Second-order bounds on the F–Kr midpoint density in krypton difluoride

Krypton difluoride, KrF₂, is linear, in the order F–Kr–F along z. It has F–Kr = 1.91 Å. Ĥ is the Coulomb Hamiltonian of 10 electrons (44 more are frozen) in 10 orbitals: 2πg⁴ 4πu⁴ 8σg² of Hartree–Fock (RHF) in cc-pVDZ, and the span of their 5 most occupied MP2 natural virtuals. Its rounded integrals define a finite-basis problem, not the continuum one. Energies are in Eh, with totals counted from E(RHF) = −2950.573 Eh. The Fock levels are 2πg −0.632 (100% on F), 4πu −0.571 (60% on F), 8σg −0.515 (97% on F), 6σu 0.096, 3πg 1.189 and 5πu 1.432. Percentages are uncertified weights of orbitals on sets of like atoms and, below, of vectors in excitations i → a of the RHF determinant (only the largest are listed).

ψ is the lowest of 2584 ¹Ag states (in D₂h), and A is the F–Kr midpoint density, the density of all electrons halfway between those nuclei, averaged over the 2 such bonds (in a₀⁻³). Operators are projected on these states. Enclose ⟨A⟩ in ψ with a width quadratic in the error of the trial states φ: Ritz vectors in the Hartree–Fock determinant's Krylov spaces. A sharp floor under the second level may be used. Bounds are rounded outwards. Widths are taken from the printed bounds; other table entries, intermediate steps and diagnostics use unrounded values.

As exceptions, shares of the width and ratios quoted in the text come from the printed numbers. The bound s on the sine of φ's angle to ψ is rounded up.

The one-electron matrix of A has the rounded eigenvalues 0 (×8), 0.00941, 0.01332, and the frozen electrons add 0.10411. Filling the unrounded ones from either end with 5 pairs gives A₋ = 0.1041 ≤ A ≤ A₊ = 0.1496. The second ¹Ag level (71% 4πu² → 6σu²), rounded down, is β = 0.430. A verified Cholesky factorization of Ĥ − β plus a rank-one term proves that only ψ lies below it (this step needs the whole matrix, and is not timed below). Let E and a be the means in φ, r = (Ĥ − E)φ, σ = ‖r‖ and f = (A − a)φ. By Temple and Eckart, the sine of φ's angle to ψ is at most s = σ/√(σ² + (β − E)²).

For x ⊥ φ, subtracting [Ĥ, |x⟩⟨φ| − |φ⟩⟨x|] from A leaves ⟨A⟩ unchanged since ψ is an eigenstate (the hypervirial theorem). In φ, the mean becomes a′ = a − 2⟨r, x⟩ and the spread ρ = ‖f − Kx‖, where K is Ĥ − E projected off φ. Splitting ψ along and across φ then puts ⟨A⟩ between a′ ∓ 2sρ + s²(A∓ − a′ ∓ 2σ‖x‖), and solving Kx ≈ f removes the term linear in s.

Krylov 8 has E = −0.1163 and σ = 0.01024, so s = 0.01024/√(0.01024² + 0.5463²) ≈ 0.0188. It has a = 0.1232432, ‖f‖ = 0.001633 and ⟨r, f⟩ = 1.27×10⁻⁶. On f, K has mean 1.0988 and root mean square 1.2423, so the best multiple is x = (1.0988/1.2423²) f = 0.712 f, with ρ = 0.001633×√(1 − (1.0988/1.2423)²) ≈ 0.000762. With x minimizing ρ among m vectors f, Kf, …:
m | ms | ρ | ‖x‖ | a′ | 2sρ | lower | upper
0 | – | 0.00163 | 0 | 0.1232432 | 6.12×10⁻⁵ | 0.12317 | 0.12332
1 | 12 | 0.000762 | 0.00116 | 0.1232413 | 2.86×10⁻⁵ | 0.123206 | 0.123280
2 | 22 | 0.000318 | 0.00166 | 0.1232413 | 1.19×10⁻⁵ | 0.123222 | 0.123263
4 | 34 | 0.000118 | 0.00178 | 0.1232414 | 4.42×10⁻⁶ | 0.123230 | 0.123256
8 | 50 | 2.69×10⁻⁵ | 0.00182 | 0.1232422 | 1.01×10⁻⁶ | 0.123234 | 0.123253
16 | 76 | 8.05×10⁻⁷ | 0.00183 | 0.1232422 | 3.02×10⁻⁸ | 0.123235 | 0.123252

At m = 8 the bounds are 0.1232422 − 1.01×10⁻⁶ − 0.000351×(0.01914 + 3.7×10⁻⁵) and 0.1232422 + 1.01×10⁻⁶ + 0.000351×(0.02636 + 3.7×10⁻⁵). The two terms in ρ are then 11% of the width, against 82% at m = 0. The last x is 75% 8σg² → 6σu² and 18% 4πu² → 6σu², and its largest contributions to a′ − a are −1.5×10⁻⁶ (4πu² → 6σu²), 1.3×10⁻⁶ (8σg² → 6σu²) and −1.2×10⁻⁶ (2πg² → 6σu²).

Diagonalization gives 0.1232426, from which these errors are counted. Each row uses the first m within 15% of its best width, and the last column divides its width by 0.000322, the distance from RHF's 0.122921 to the uncertified true 0.123243 (A₋ or A₊ marks a bound no better than that):
φ | dimension | σ | s | error of a | of the last a′ | width at m = 0 | m used | lower | upper | relative width
RHF | 1 | 0.555 | 0.791 | −0.00032 | −0.00032 | 0.029 | 0 | 0.111 | 0.140 | 90
Krylov 2 | 2 | 0.193 | 0.345 | −0.00026 | −0.00013 | 0.0063 | 1 | 0.1205 | 0.1265 | 19
Krylov 4 | 4 | 0.100 | 0.182 | −0.00011 | −2.2×10⁻⁵ | 0.0025 | 4 | 0.1225 | 0.1242 | 5.3
Krylov 6 | 6 | 0.0452 | 0.0826 | −1.4×10⁻⁵ | −1.6×10⁻⁶ | 0.00085 | 8 | 0.12310 | 0.12343 | 1.0
Krylov 8 | 8 | 0.0102 | 0.0188 | 5.7×10⁻⁷ | −3.6×10⁻⁷ | 0.00015 | 8 | 0.123234 | 0.123253 | 0.059
Krylov 12 | 12 | 0.00199 | 0.00364 | 1.8×10⁻⁷ | −1.8×10⁻⁸ | 2.5×10⁻⁵ | 16 | 0.1232423 | 0.1232430 | 0.0022

For RHF the commutator gains less than 15%. From Krylov 2 to Krylov 12, s falls 95-fold, the plain width 250-fold and the corrected one 8600-fold. The RHF value, 0.12292062, is first excluded by Krylov 6, and Krylov 12 proves that correlation in this space raises ⟨A⟩ by 0.0003216 to 0.0003224 a₀⁻³. The largest changes of occupation from RHF are 2πg −0.021, 4πu −0.020, 8σg −0.078, 6σu +0.079 and 3πg +0.022 (uncertified).

Changing F–Kr from 1.91 Å, with new orbitals, Krylov 12 gives:
F–Kr | RHF | range | s | m | ρ | a′ | lower | upper
1.70 Å | 0.18601 | [0.1622, 0.2262] | 0.00054 | 16 | 5.9×10⁻⁸ | 0.1863136 | 0.1863135 | 0.1863136
2.20 Å | 0.07317 | [0.0605, 0.084] | 0.036 | 16 | 1.7×10⁻⁶ | 0.072938 | 0.072922 | 0.072952

So ⟨A⟩ falls at each step from 1.70 Å to 2.20 Å.